Free energy of the spin-½ XYZ model on the dice lattice at T = 12

The infinite dice lattice has sites A, B and C in each cell (x,y). The bonds are A–B, A–B(−1,0), A–B(0,−1), B–C, B–C(−1,0), B–C(0,−1) and their translates, where a bare letter means cell 0. Each site has Pauli matrices X, Y, Z, and H is the sum of −XᵢXⱼ + 2 YᵢYⱼ − 4 ZᵢZⱼ over bonds. Bound f = −T ln tr e^(−H/T) per site.

Bounds are rounded outwards (lower ones down, upper ones up). Gaps and their scale Δ come from the printed numbers, and Δ is rounded up.

Cover the lattice with copies of a tile of N sites. The product of their Gibbs states gives Nf ≤ −T ln tr e^(−H_tile/T) + ⟨cut bonds⟩ (Gibbs–Bogoliubov). For a lower bound, put bonds related by H's symmetries in one class, and divide each coupling in the tile by the share of its class that the tiles keep. H is then the mean of that tiling's symmetric images, and as f is concave in H, Nf is at least the scaled tile's free energy.

The tile 1 = A, 2 = B, 3 = C has these levels.
even number of ↓: on ↑↑↑, ↑↓↓, ↓↑↓, ↓↓↑, [−8, −3, 0, −3; −3, 0, 1, 0; 0, 1, 8, 1; −3, 0, 1, 0] gives −9.849, 0, 1.570, 8.279
odd number of ↓: on ↑↑↓, ↑↓↑, ↓↑↑, ↓↓↓, [0, 1, 0, −3; 1, 8, 1, 0; 0, 1, 0, −3; −3, 0, −3, −8] gives −9.849, 0, 1.570, 8.279
With them unrounded, the trace is 2e^(0.82072) + 2 + 2e^(−0.1308) + 2e^(−0.6899) ≈ 9.3023, and the cut bonds average zero, so f ≤ −8.9210. Scaling 1–2, 2–3 by 3 makes the trace 2e^(2.462172) + 2 + 2e^(−0.39247) + 2e^(−2.0697) ≈ 27.0637, so f ≥ −13.1928.

These are the bounds from the most compact tiles found, with times that leave out that search.
N | bonds kept | f ≥ | f ≤ | time
3 | 2 of 6 | −13.1928 | −8.9210 | 0.01 s
6 | 6 of 12 | −11.8121 | −9.2268 | 0.02 s
9 | 11 of 18 | −11.3205 | −9.4414 | 0.1 s

Now order the sites by y, then x, then letter. Give each a shield, a few earlier sites, and let h be its bonds to earlier sites. By strong subadditivity, f is at least the mean over sites of ⟨h⟩ − T[S(site and shield) − S(shield)]. Each term alone is at least −T ln λmax(R), where R is e^(−h/T) traced over the site.
A has the earlier neighbours B(−1,0), B(0,−1), and R has eigenvalues 2.000, 2.171, 2.522, 2.609. Its shield then grows by C(−1,0), C(0,−1), B(1,−1).
B has the earlier neighbours A, C(−1,0), C(0,−1), and R has eigenvalues 2.158 (×4), 2.416 (×2), 3.274 (×2). Its shield then grows by B(1,−1), C(1,−1).
C has the earlier neighbour B, and R = 2.158. Its shield then grows by C(1,−1), B(2,−1), B(1,−1), C(2,−1).
So −4 ln(2.609 × 3.274 × 2.158) gives f ≥ −11.66. The Markov entropy decomposition instead minimizes that mean over density matrices that agree wherever their images under H's symmetries overlap, with shields grown to k sites. Its gap to the best tiling's f ≤ −9.4414 is given relative to Δ = 1.99, the most that the best lower bound lets f lie below −T ln 2.
k | unknown averages | f ≥ | gap/Δ | time
1 | 27 | −11.1260 | 85% | 0.2 s
2 | 30 | −10.9051 | 74% | 0.2 s
3 | 78 | −10.6394 | 60% | 0.2 s
4 | 240 | −10.3192 | 44% | 0.4 s
5 | 1227 | −10.3064 | 43% | 10 s

These are some uncertified averages in the density matrices that attain those bounds, with a dash where none of them holds the sites.
average | k = 1 | k = 2 | k = 5
⟨XX⟩ on A, B | 0.108 | 0.107 | 0.118
⟨YY⟩ on A, B | −0.159 | −0.151 | −0.167
⟨ZZ⟩ on A, B | 0.561 | 0.542 | 0.435
⟨ZZ⟩ on B(−1,0), B(0,−1) | 0.895 | 0.895 | 0.349
⟨ZZ⟩ on A, C(−1,0) | 0.873 | 0.691 | 0.283
⟨ZZ⟩ on C(−1,0), C(0,−1) | 0.873 | 0.515 | 0.247
⟨ZZ⟩ on B, C(1,−1) | – | 0.922 | 0.276

With translations as the only lattice symmetry, k = 4 gives −10.4845. For comparison, the high-temperature series −T ln 2 − 21T⁻¹ − 16T⁻² − (63/2)T⁻³ is no bound. It is set beside the bounds on f here.
T | k = 4 ≥ | tiles ≤ | series
48 | −33.718 | −33.542 | −33.716
24 | −17.552 | −17.186 | −17.541
12 | −10.320 | −9.441 | −10.197
6 | −8.546 | −6.359 | −8.249
3 | −8.551 | −5.559 | −12.024